A lower bound from an effective Hamiltonian: one N=O bond and one lone pair of dinitrogen trioxide with its O1–N2–N3–O4 dihedral at 180°

Dinitrogen trioxide (N₂O₃, SMILES O=N[N+](=O)[O-], with its heavy atoms numbered from the left), with its O1–N2–N3–O4 dihedral at 180°. Bond lengths in Å: O1–N2 1.16. We keep 6 electrons in 5 localized RHF/6-31G orbitals, and freeze the other 32. Filled in the mean field: 1 = σ(O1–N2), 2 = sp(O1), 3 = π(O1–N2). Empty: 4 = π*(O1–N2), 5 = σ*(O1–N2).
H = Σ h_pq E_pq + ½ Σ (pq|rs) (E_pq E_rs − δ_qr E_ps), where E_pq = a†_p↑ a_q↑ + a†_p↓ a_q↓. It is defined by these rounded integrals, in millihartree, with h_pq = h_qp and (pq|rs) = (qp|rs) = (rs|pq). Any others are small, and are set to zero.
h11 = −4819, h22 = −4144, h33 = −3578, h44 = −3181, h55 = −3061, h12 = −329, h15 = −411, h25 = −110, h34 = −473
(11|11) = 941, (11|22) = 578, (11|33) = 643, (11|44) = 637, (11|55) = 817, (22|22) = 891, (22|33) = 567, (22|44) = 540, (22|55) = 580, (33|33) = 578, (33|44) = 581, (33|55) = 609, (44|44) = 620, (44|55) = 630, (55|55) = 775
(12|12) = 19, (13|13) = 66, (14|14) = 29, (15|15) = 200, (23|23) = 66, (24|24) = 65, (25|25) = 49, (34|34) = 197, (35|35) = 31, (45|45) = 42
(11|12) = 17, (11|15) = 39, (11|25) = 80, (11|34) = 31, (22|12) = −2, (22|15) = 159, (22|25) = −68, (22|34) = 214, (33|12) = 15, (33|15) = 37, (33|25) = 34, (33|34) = 48, (44|12) = 4, (44|15) = −7, (44|25) = 39, (44|34) = −11, (55|12) = 4, (55|15) = 20, (55|25) = 59, (55|34) = 14
(12|15) = 34, (12|25) = 17, (12|34) = 26, (13|14) = 2, (13|23) = 31, (13|24) = 37, (13|35) = 4, (13|45) = 47, (14|23) = 20, (14|24) = 12, (14|35) = 29, (14|45) = −3, (15|25) = −23, (15|34) = 153, (23|24) = 64, (23|35) = 16, (23|45) = 15, (24|35) = 9, (24|45) = 23, (25|34) = −31

The aim is a lower bound on the lowest singlet level of one symmetry from a small matrix. The search is for the few configurations that have to be treated exactly. The exact low levels and their states were computed first, by diagonalization. No proof relies on them, but they were used to pose the problem, and help to choose the symmetry, where to start, which bounds to try or keep and when to stop. A ket such as |22ud0⟩ is the normalized, spin-adapted configuration with those occupations n1, n2, …, where u and d are single electrons that raise and lower the running spin by ½ (Condon–Shortley phases, creators in orbital order). Numbers are shown rounded, so 0.00 need not be exactly zero, and bounds are rounded outwards. Any number whose inputs aren't all shown comes from unrounded values, and a list of the lowest or largest may stop within a tie.

Setting up
Every term of H conserves the parity of n3 + n4. E₁ ≤ E₂ ≤ … are the levels of H on the 28 singlet configurations of 6 electrons with n3 + n4 even.
Measure energies from ⟨22200|H|22200⟩ = 2h11 + 2h22 + 2h33 + (11|11) + (22|22) + (33|33) + 4(11|22) + 4(11|33) + 4(22|33) − 2(12|12) − 2(13|13) − 2(23|23) = −2·4819 − 2·4144 − 2·3578 + 941 + 891 + 578 + 4·578 + 4·643 + 4·567 − 2·19 − 2·66 − 2·66 = −15822. The mean field of |22200⟩, F_pq = h_pq + Σ_r n_r [(pq|rr) − ½(pr|rq)], has F11 = −1521, F22 = −1048, F33 = −712, F44 = 44, F55 = 671 and F12 = −315, with the rest at most 1 in size.
The lowest diagonal energies:
  |22200⟩ at 0
  ⟨22ud0|H|22ud0⟩ = F44 − F33 − (33|44) + 2(34|34) = 44 + 712 − 581 + 2·197 = 569 (π → π*)
  ⟨22020|H|22020⟩ = 2F44 − 2F33 + (33|33) + (44|44) − 4(33|44) + 2(34|34) = 2·44 + 2·712 + 578 + 620 − 4·581 + 2·197 = 780 (π² → π*²)
  ⟨2u20d|H|2u20d⟩ = F55 − F22 − (22|55) + 2(25|25) = 671 + 1048 − 580 + 2·49 = 1237 (sp(O1) → σ*)

Round 1
Gershgorin's theorem, with positive weights w, comes from a square (w_g c_f ± w_f c_g)² in the amplitudes of each two coupled configurations. Outside a chosen model space, it puts H above the diagonal matrix G_f = H_ff − R_f/w_f, with R_f = Σ |H_fg| w_g over the others outside. If the model space has m configurations, then by min-max level m + 1 is at least the lowest row G_f.
Take |22200⟩ as the model space. To reach a target t, start at w = 1 and keep raising each weight to the first whole number above R_f/(H_ff − t).
Take the target t = 0.2 H_ff − 60, the best for the fold below of ten that were tried, each raised by bisection as far as limited weights allow. Nine rows fall short, the worst needing 1295/515 = 2.5 for |22ud0⟩, 1143/684 = 1.7 for |22020⟩ and 1720/1050 = 1.6 for |2u20d⟩. The weights settle at 35 for |22ud0⟩; 23 for |2u20d⟩; 22 for |22020⟩; 18 for |2uudd⟩; 16 for |u220d⟩; 15 for |2udud⟩ and |2u02d⟩; 3 to 14 for 20 more. For example:
  |22ud0⟩: 569 − (259·16 to |u220d⟩ + 277·13 to |u202d⟩ + 10104 to 13 others)/35 = 59
Solving numerically puts the best energy e for the fold below near −292. For comparison, first take e = 0.
Let i and j run over a model space, and on the span of the other configurations let H be at least a diagonal matrix with entries b_f > e. Completing the square in their amplitudes folds them into the effective Hamiltonian M_ij = H_ij − Σ_f H_if H_fj/(b_f − e) (Löwdin's partitioning). As H − e has no more negative eigenvalues than M − e, and M falls as e rises, level k is at least the lesser of e and M's k-th eigenvalue.
Fold into |22200⟩, with b_f = 0.2 H_ff − 60 and e = 0. The largest terms:
  |22020⟩: coupling 197; H_ff = 780, b_f − e = 96
  |u2udd⟩: coupling 215; H_ff = 2154.5, b_f − e = 371
  |u2dud⟩: coupling −182; H_ff = 1913.5, b_f − e = 323
  |02202⟩: coupling 200; H_ff = 3232, b_f − e = 586
Then:
  M11 = 0 − 197²/96 − 215²/371 − 182²/323 − … = −746.62
So E₁ ≥ −746.7. As e falls from 0, M rises at the rate Σ H_1f²/(b_f − e)² = 5.14 at first, so the two meet below −747/6.14 = −121, rounded up.
Fold into |22200⟩, with b_f = 0.2 H_ff − 60 and e = −292. The largest terms:
  |22020⟩: coupling 197; H_ff = 780, b_f − e = 388
  |u2udd⟩: coupling 215; H_ff = 2154.5, b_f − e = 663
  |u2dud⟩: coupling −182; H_ff = 1913.5, b_f − e = 615
  |02202⟩: coupling 200; H_ff = 3232, b_f − e = 878
Then:
  M11 = 0 − 197²/388 − 215²/663 − 182²/615 − … = −293.33
So E₁ ≥ −293.4.
A configuration with the coupling v to M's eigenvector costs the bound v²/(b_f − e), against a second-order estimate of v²/(H_ff − e). Moving it into the model space should save about the difference, but moving in a low configuration may instead raise every b_f.
Candidates:
  |22ud0⟩: H_ff = 569, v = −1.4, cost 0.006, estimate 0.002
  |22020⟩: H_ff = 780, v = 197, cost 100, estimate 36
  |u2udd⟩: H_ff = 2154.5, v = 215, cost 70, estimate 19
  |u2dud⟩: H_ff = 1913.5, v = −182, cost 54, estimate 15
Moving in each pair, with a new scan of the targets for each:
  |22ud0⟩ and |22020⟩, with t = 150: E₁ ≥ −169
  |22ud0⟩ and |u2udd⟩, with t = 400: E₁ ≥ −163
  |22ud0⟩ and |u2dud⟩, with t = 0.2 H_ff + 180: E₁ ≥ −198
  |22020⟩ and |u2udd⟩, with t = 150: E₁ ≥ −136
  |22020⟩ and |u2dud⟩, with t = 160: E₁ ≥ −141
  |u2udd⟩ and |u2dud⟩, with t = 130: E₁ ≥ −175

Round 2
Take |22200⟩, |22020⟩ and |u2udd⟩ as the model space.
Take the target t = 150. Five rows fall short, the worst needing 1164/419 = 2.8 for |22ud0⟩, 1713/1087 = 1.6 for |2u20d⟩ and 1736/1617 = 1.1 for |2uudd⟩. The weights settle at 7 for |22ud0⟩; 5 for |2u20d⟩; 3 for |2udud⟩, |2uudd⟩, |u220d⟩ and |2u02d⟩; 2 for 10 more; 1 elsewhere. For example:
  |22ud0⟩: 569 − (259·3 to |u220d⟩ + 277·2 to |u202d⟩ + 1565 to 11 others)/7 = 155
Fold into |22200⟩, |22020⟩ and |u2udd⟩, with b_f = G_f and e = −136. The largest terms:
  |2uudd⟩: couplings −69, −54, 274.5; H_ff = 1767, b_f − e = 493
  |u2dud⟩: couplings −182, −59, −292; H_ff = 1913.5, b_f − e = 757
  |u202d⟩: couplings 0, −116, −94; H_ff = 2561, b_f − e = 388
  |02202⟩: couplings 200, 0, 265; H_ff = 3232, b_f − e = 1445
  |02022⟩: couplings 0, 200, 215; H_ff = 4024, b_f − e = 1783
Then:
  M11 = 0 − 182²/757 − 200²/1445 − 69²/493 − … = −97.7
  M22 = 780 − 116²/388 − 85²/291 − 200²/1783 − … = 653.7
  M33 = 2154.5 − 274.5²/493 − 292²/757 − 265²/1445 − … = 1751.6
  M13 = 214.8 − 182·292/757 + 69·274.5/493 − 200·265/1445 + … = 147.7
  M23 = 265.0 + 54·274.5/493 − 116·94/388 − 200·215/1783 + … = 210.1
M's lower triangle:
  |22200⟩: −97.73
  |22020⟩: 157.2, 653.7
  |u2udd⟩: 147.7, 210.1, 1751.6
Its eigenvalues are −135.2, 636.3 and 1806.4. So E₁ ≥ −136.
The eigenvector for E₁ is (0.98, −0.18, −0.06). Candidates:
  |22ud0⟩: H_ff = 569, v = 16.6, cost 0.94, estimate 0.39
  |2u20d⟩: H_ff = 1237, v = 0.42, cost 0.000, estimate 0.000
  |2uudd⟩: H_ff = 1767, v = −74, cost 11, estimate 2.9
  |u2dud⟩: H_ff = 1913.5, v = −151, cost 30, estimate 11
  |02202⟩: H_ff = 3232, v = 181.3, cost 23, estimate 9.8
Moving in each pair, with a new scan of the targets for each:
  |22ud0⟩ and |2u20d⟩, with t = 530: E₁ ≥ −106.2
  |22ud0⟩ and |2uudd⟩, with t = 390: E₁ ≥ −110.3
  |22ud0⟩ and |u2dud⟩, with t = 0.5 H_ff − 350: E₁ ≥ −114.1
  |22ud0⟩ and |02202⟩, with t = 280: E₁ ≥ −113.7
  |2u20d⟩ and |2uudd⟩, with t = 290: E₁ ≥ −105.0
  |2u20d⟩ and |u2dud⟩, with t = 280: E₁ ≥ −112.6
  |2u20d⟩ and |02202⟩, with t = 270: E₁ ≥ −112.1
  |2uudd⟩ and |u2dud⟩, with t = 30: E₁ ≥ −102.3
  |2uudd⟩ and |02202⟩, with t = 230: E₁ ≥ −109.5
  |u2dud⟩ and |02202⟩, with t = 170: E₁ ≥ −108.9

Round 3
Take |22200⟩, |22020⟩, |u2udd⟩, |2uudd⟩ and |u2dud⟩ as the model space.
Take the target t = 30. Two rows fall short, needing 1124/539 = 2.1 for |22ud0⟩ and 1513/1207 = 1.3 for |2u20d⟩. The weights settle at 3 for |22ud0⟩; 2 for |2u20d⟩, |ud220⟩, |20220⟩ and |u220d⟩; 1 elsewhere. For example:
  |22ud0⟩: 569 − (259·2 to |u220d⟩ + 277 to |u202d⟩ + 813 to 9 others)/3 = 33
Fold into |22200⟩, |22020⟩, |u2udd⟩, |2uudd⟩ and |u2dud⟩, with b_f = G_f and e = −102.3. The largest terms:
  |22ud0⟩: couplings −1.4, −85, −47, −2.4, 37; H_ff = 569, b_f − e = 135
  |2u20d⟩: couplings 0, 0, −7.3, −168, 33; H_ff = 1237, b_f − e = 356
  |2udud⟩: couplings 22, 61, 30, −130, 347.5; H_ff = 1641, b_f − e = 398
  |2u02d⟩: couplings 0, 4.2, −32, −318, −34; H_ff = 2101, b_f − e = 265
  |u202d⟩: couplings 0, −116, −94, −32, 52; H_ff = 2561, b_f − e = 471
  |02202⟩: couplings 200, 0, 265, 0, −59; H_ff = 3232, b_f − e = 2209
Then:
  M11 = 0 − 200²/2209 − 65²/738 − 49²/1175 − … = −30.4
  M22 = 780 − 85²/135 − 116²/471 − 200²/2944 − … = 659.3
  M33 = 2154.5 − 265²/2209 − 94²/471 − 47²/135 − … = 2045.7
  M44 = 1767 − 318²/265 − 168²/356 − 187²/798 − … = 1133.0
  M45 = 30.3 + 130·347.5/398 − 318·34/265 + 168·33/356 + … = 117.8
M's lower triangle:
  |22200⟩: −30.42
  |22020⟩: 183.0, 659.29
  |u2udd⟩: 189.9, 198.45, 2045.7
  |2uudd⟩: −49.6, −29.4, 241.9, 1133.0
  |u2dud⟩: −197.4, −70.4, −262.6, 117.8, 1559.4
Its eigenvalues are −102.3, 649.1, 1022.2, 1550.8 and 2247.0. So E₁ ≥ −102.3.
The eigenvector for E₁ is (0.97, −0.21, −0.06, 0.04, 0.09). Candidates:
  |22ud0⟩: H_ff = 569, v = 22.4, cost 3.7, estimate 0.75
  |2udud⟩: H_ff = 1641, v = 35, cost 3.1, estimate 0.70
  |u220d⟩: H_ff = 1775, v = 1.6, cost 0.003, estimate 0.001
  |02202⟩: H_ff = 3232, v = 173, cost 14, estimate 9.0
Moving in each pair, with a new scan of the targets for each, but keeping equal weights where they do nearly as well:
  |22ud0⟩ and |2udud⟩, with equal weights: E₁ ≥ −96.9
  |22ud0⟩ and |u220d⟩, with equal weights: E₁ ≥ −97.8
  |22ud0⟩ and |02202⟩, with t = 670: E₁ ≥ −93.8
  |2udud⟩ and |u220d⟩, with t = 200: E₁ ≥ −97.0
  |2udud⟩ and |02202⟩, with t = 0.4 H_ff − 110: E₁ ≥ −97.0
  |u220d⟩ and |02202⟩, with t = 0.4 H_ff − 10: E₁ ≥ −96.3

Round 4
Take |22200⟩, |22020⟩, |u2udd⟩, |2uudd⟩, |u2dud⟩, |22ud0⟩ and |02202⟩ as the model space.
Take the target t = 670. Five rows fall short, the worst needing 1388/567 = 2.4 for |2u20d⟩, 1408/944 = 1.5 for |ud220⟩ and 1307/995 = 1.3 for |20220⟩. The weights settle at 7 for |2u20d⟩; 4 for |ud220⟩, |2udud⟩ and |20220⟩; 3 for |u220d⟩, |2u02d⟩ and |udud2⟩; 2 for 9 more; 1 elsewhere. For example:
  |2u20d⟩: 1237 − (265·3 to |u220d⟩ + 187·4 to |2udud⟩ + 2270 to 11 others)/7 = 692
Fold into |22200⟩, |22020⟩, |u2udd⟩, |2uudd⟩, |u2dud⟩, |22ud0⟩ and |02202⟩, with b_f = G_f and e = −93.8. The largest terms:
  |2udud⟩: couplings 22, 61, 30, −130, 347.5, −8.5, 0; H_ff = 1641, b_f − e = 940
  |2u02d⟩: couplings 0, 4.2, −32, −318, −34, −71, 0; H_ff = 2101, b_f − e = 781
  |u220d⟩: couplings −1.4, 0, −20, 13, 14, 259, −28; H_ff = 1775, b_f − e = 776
  |u202d⟩: couplings 0, −116, −94, −32, 52, 277, 0; H_ff = 2561, b_f − e = 1446
  |ud202⟩: couplings 33, 0, 38, −187, −43, 0, −426; H_ff = 2738, b_f − e = 898
  |02ud2⟩: couplings 0, 0, −78, −42, 35, 200, −47; H_ff = 3807, b_f − e = 767
  |02022⟩: couplings 0, 200, 215, 0, −182, 0, 197; H_ff = 4024, b_f − e = 2321
Then:
  M11 = 0 − 65²/886 − 49²/883 − 33²/898 − … = −11.0
  M22 = 780 − 200²/2321 − 116²/1446 − 66²/886 − … = 735.3
  M33 = 2154.5 − 215²/2321 − 78²/767 − 94²/1446 − … = 2104.0
  M44 = 1767 − 318²/781 − 187²/898 − 168²/786 − … = 1471.6
  M47 = 0 − 187·426/898 − 168·48/786 + 87.5·64/1367 + … = −96.7
M's lower triangle:
  |22200⟩: −11.0
  |22020⟩: 187.1, 735.3
  |u2udd⟩: 215.4, 241.2, 2104.0
  |2uudd⟩: −54.2, −37.6, 270.8, 1471.6
  |u2dud⟩: −192.1, −67.8, −267.7, 67.1, 1750.5
  |22ud0⟩: 7.2, −51.7, −5.8, −50.6, 17.5, 347.36
  |02202⟩: 211.6, −21.5, 263.5, −96.7, −67.4, 16.7, 2995.1
Its lowest eigenvalues are −93.7, 338.3, 713.8, 1316.5 and 1724.0. So E₁ ≥ −93.8.

A trial state for E₁
Let ψ be the normalized lowest state in a trial space of selected configurations, with the mean μ (an upper bound), the residual r = (H − μ)ψ and the variance σ² = |r|². Select |22200⟩, |22020⟩, |u2udd⟩, |2uudd⟩, |u2dud⟩, |22ud0⟩ and |02202⟩. Then μ = −80.7 and σ² = 15500. Here ψ = 0.97|22200⟩ − 0.20|22020⟩ + 0.07|u2dud⟩ − 0.06|u2udd⟩ − 0.05|02202⟩ + 0.04|2uudd⟩ − 0.03|22ud0⟩.
The largest |r| are 76 on |02022⟩, 52 on |20220⟩ and 45 on |20202⟩. Totals above each cut:
  above 50: two configurations, gain 3.0, share 55%
  above 30: four configurations, gain 4.3, share 79%
  above 20: eight configurations, gain 5.5, share 94%
  above 10: 11 configurations, gain 5.6, share 98%
Here the gains are second-order estimates, and the shares are parts of |r|². Add all above 20, and then any whose new residuals are above it, which takes the trial space from seven to 18 configurations. Then μ = −86.8 and σ² = 507.

Result
So E₁ lies in [−93.8, −86.8], a window of 7. Diagonalization gives E₁ = −87.04 and E₂ = 439 (computed).

A second case: one N–O π bond and two lone pairs of dinitrogen trioxide with its O1–N2–N3–O4 dihedral at 60°

Dinitrogen trioxide (N₂O₃, SMILES O=N[N+](=O)[O-], with its heavy atoms numbered from the left), turned about its N2–N3 bond so that the dihedral O1–N2–N3–O4 is 60° (from 180°). Bond lengths in Å: O1–N2 1.16. We keep 6 electrons in 4 atom-centred combinations of RHF/6-31G orbitals, and freeze the other 32. They are 1 = sp(N2), 2 = p(O1), 3 = p(N2), 4 = p(O5).
Now H has these integrals:
h11 = −3009, h22 = −2202, h33 = −2769, h44 = −2204, h12 = −2, h13 = 27, h14 = 1, h23 = −145, h24 = 2, h34 = −7
(11|11) = 809, (11|22) = 334, (11|33) = 689, (11|44) = 234, (22|22) = 826, (22|33) = 389, (22|44) = 175, (33|33) = 760, (33|44) = 235, (44|44) = 750
(12|12) = 1, (13|13) = 111, (14|14) = 2, (23|23) = 5, (34|34) = 1
(11|13) = −1, (11|14) = −7, (11|23) = −17, (11|24) = 1, (11|34) = −5, (22|12) = −1, (22|14) = −2, (22|23) = −14, (22|34) = −2, (33|13) = −1, (33|23) = −12, (33|24) = 1, (33|34) = −6, (44|12) = 1, (44|13) = −13, (44|14) = 11, (44|23) = −1, (44|34) = −4
(12|13) = −7, (13|14) = −1, (13|34) = 3

The aim is a lower bound on the lowest singlet level from a small matrix. The search is for the few configurations that have to be treated exactly. Again the exact levels and states were used to pose the problem, and help to choose where to start, which bounds to try or keep and when to stop.

Setting up
E₁ ≤ E₂ ≤ … are the levels of H on the 10 singlet configurations of 6 electrons.
Measure energies from ⟨2ud2|H|2ud2⟩ = −9759. The mean field of |2ud2⟩ has F11 = −767, F22 = −385.5, F33 = −266.5, F44 = −578.5, F23 = −187 and F34 = −25, with the rest at most 5 in size.
The lowest diagonal energies:
  |2ud2⟩ at 0
  ⟨ud22|H|ud22⟩ = F33 − F11 + ½(33|33) − (11|33) + 1.5(12|12) + ½(13|13) − 1.5(23|23) = −266.5 + 767 + ½·760 − 689 + 1.5 + ½·111 − 1.5·5 = 241 (sp(N2) → p(N2))
  ⟨2202|H|2202⟩ = F22 − F33 + ½(22|22) + ½(33|33) − (22|33) − (23|23) = −385.5 + 266.5 + ½·826 + ½·760 − 389 − 5 = 280 (p(N2) → p(O1))
  |22ud⟩ at 425

Round 1
Take |2ud2⟩ as the model space.
Take the target t = 140, the best for the fold below of ten that were tried, each raised by bisection as far as limited weights allow. Three rows fall short, needing 182/101 = 1.8 for |ud22⟩, 155/140 = 1.1 for |2202⟩ and 288/285 = 1.0 for |22ud⟩. The weights settle at 2 for |ud22⟩, |2202⟩, |22ud⟩ and |2u2d⟩; 1 elsewhere. For example:
  |22ud⟩: 425 − (199·2 to |2u2d⟩ + 34·2 to |2202⟩ + 55 to 4 others)/2 = 164.5
Solving numerically puts the best energy e for the fold below near −255. For comparison, first take e = 0.
Fold into |2ud2⟩, with b_f = G_f and e = 0. The largest terms:
  |22ud⟩: coupling −5; H_ff = 425, b_f − e = 164
  |2202⟩: coupling −266; H_ff = 280, b_f − e = 185
  |2u2d⟩: coupling 28; H_ff = 450, b_f − e = 242
  |2022⟩: coupling −263; H_ff = 518, b_f − e = 490
Then:
  M11 = 0 − 265.9²/185.4 − 263²/490 − 28²/242 − … = −525.95
So E₁ ≥ −526.0. As e falls from 0, M rises at the rate Σ H_1f²/(b_f − e)² = 2.36 at first, so the two meet below −526/3.36 = −156.
Fold into |2ud2⟩, with b_f = G_f and e = −255. The largest terms:
  |2202⟩: coupling −266; H_ff = 280, b_f − e = 440
  |2u2d⟩: coupling 28; H_ff = 450, b_f − e = 497
  |2022⟩: coupling −263; H_ff = 518, b_f − e = 745
  |0222⟩: coupling 9.9; H_ff = 929, b_f − e = 946
Then:
  M11 = 0 − 266²/440.4 − 263²/745 − 28²/497 − … = −255.11
So E₁ ≥ −255.2.
Candidates:
  |2202⟩: H_ff = 280, v = −266, cost 160, estimate 132
  |2022⟩: H_ff = 518, v = −263, cost 93, estimate 89.5
  |u2d2⟩: H_ff = 620, v = 1, cost 0.002, estimate 0.001
  |ud22⟩: H_ff = 241, v = 1, cost 0.002, estimate 0.002
Moving in each one, with a new scan of the targets for each, but keeping equal weights where they do nearly as well:
  |2202⟩, with equal weights: E₁ ≥ −235.32
  |2022⟩, with t = 140: E₁ ≥ −251.05
  |u2d2⟩, with t = 170: E₁ ≥ −251.46
  |ud22⟩, with t = 170: E₁ ≥ −251.46

Round 2
Take |2ud2⟩ and |2202⟩ as the model space. Equal weights give:
  |ud22⟩: 241 − (176 to |u2d2⟩ + 5 to |u22d⟩ + 1.4 to |0222⟩) = 58.6
  |22ud⟩: 425 − (199 to |2u2d⟩ + 37 to |2220⟩ + 12 to |u22d⟩ + 6.4 to 2 others) = 171
The other six rows are at least 232. So E₃ ≥ 58.
Fold into |2ud2⟩ and |2202⟩, with b_f = G_f and e = −235.32. The largest terms:
  |22ud⟩: couplings −5, −34; H_ff = 425, b_f − e = 406
  |2u2d⟩: couplings 28, 0; H_ff = 450, b_f − e = 467
  |2022⟩: couplings −263, 5; H_ff = 518, b_f − e = 744
  |u22d⟩: couplings 0, −4.2; H_ff = 725, b_f − e = 892
  |0222⟩: couplings 9.9, 111; H_ff = 929, b_f − e = 1151
Then:
  M11 = 0 − 263²/744 − 28²/467 − 9.9²/1151 − … = −94.85
  M22 = 280 − 111²/1151 − 34²/406 − 5²/744 − … = 266.41
  M12 = −265.87 + 263·5/744 − 9.9·111/1151 − 5·34/406 = −265.48
M's lower triangle:
  |2ud2⟩: −94.85
  |2202⟩: −265.48, 266.41
Its eigenvalues are −235.32 and 406.88. So E₁ ≥ −235.32.
The eigenvector for E₁ is (0.88, 0.47). Candidates:
  |2u2d⟩: H_ff = 450, v = 24.7, cost 1.3, estimate 0.89
  |2022⟩: H_ff = 518, v = −230, cost 71, estimate 70
  |u2d2⟩: H_ff = 620, v = 0.88, cost 0.001, estimate 0.001
  |ud22⟩: H_ff = 241, v = 0.88, cost 0.003, estimate 0.002
Moving in each one, with a new scan of the targets for each, but keeping equal weights where they do nearly as well:
  |2u2d⟩, with equal weights: E₁ ≥ −234.80
  |2022⟩, with equal weights: E₁ ≥ −234.77
  |u2d2⟩, with equal weights: E₁ ≥ −235.31
  |ud22⟩, with equal weights: E₁ ≥ −235.32

Round 3
Take |2ud2⟩, |2202⟩ and |2022⟩ as the model space. Equal weights give:
  |ud22⟩: 241 − (176 to |u2d2⟩ + 5 to |u22d⟩ + 1.4 to |0222⟩) = 58.6
  |22ud⟩: 425 − (199 to |2u2d⟩ + 37 to |2220⟩ + 12 to |u22d⟩ + 6.4 to 2 others) = 171
The other five rows are at least 240. So E₄ ≥ 58.
Fold into |2ud2⟩, |2202⟩ and |2022⟩, with b_f = G_f and e = −234.77. The largest terms:
  |22ud⟩: couplings −5, −34, 0; H_ff = 425, b_f − e = 406
  |2u2d⟩: couplings 28, 0, 8.5; H_ff = 450, b_f − e = 475
  |u22d⟩: couplings 0, −4.2, 0; H_ff = 725, b_f − e = 891
  |ud22⟩: couplings 1, 0, 0; H_ff = 241, b_f − e = 293
  |0222⟩: couplings 9.9, 111, 1; H_ff = 929, b_f − e = 1152
Then:
  M11 = 0 − 28²/475 − 9.9²/1152 − 5²/406 − … = −1.80
  M22 = 280 − 111²/1152 − 34²/406 − 4.2²/891 − … = 266.44
  M33 = 518 − 8.5²/475 − 1²/1152 = 517.85
  M12 = −265.87 − 9.9·111/1152 − 5·34/406 = −267.24
  M13 = −263.04 − 28·8.5/475 − 9.9/1152 = −263.55
M's lower triangle:
  |2ud2⟩: −1.80
  |2202⟩: −267.24, 266.44
  |2022⟩: −263.55, 4.90, 517.85
Its eigenvalues are −234.77, 353.00 and 664.26. So E₁ ≥ −234.77.

A trial state for E₁
Select |2ud2⟩, |2202⟩ and |2022⟩. Then μ = −229.49 and σ² = 4370. Here ψ = 0.85|2ud2⟩ + 0.44|2202⟩ + 0.30|2022⟩.
The largest |r| are 57 on |0222⟩, 26 on |2u2d⟩ and 19 on |22ud⟩. Add all above 20, and then any whose new residuals are above it, which takes the trial space from three to six configurations. Then μ = −234.58 and σ² = 13.3.

Result
So E₁ lies in [−234.77, −234.5], a window of 0.27. Diagonalization gives E₁ = −234.5954 and E₂ = 172 (computed).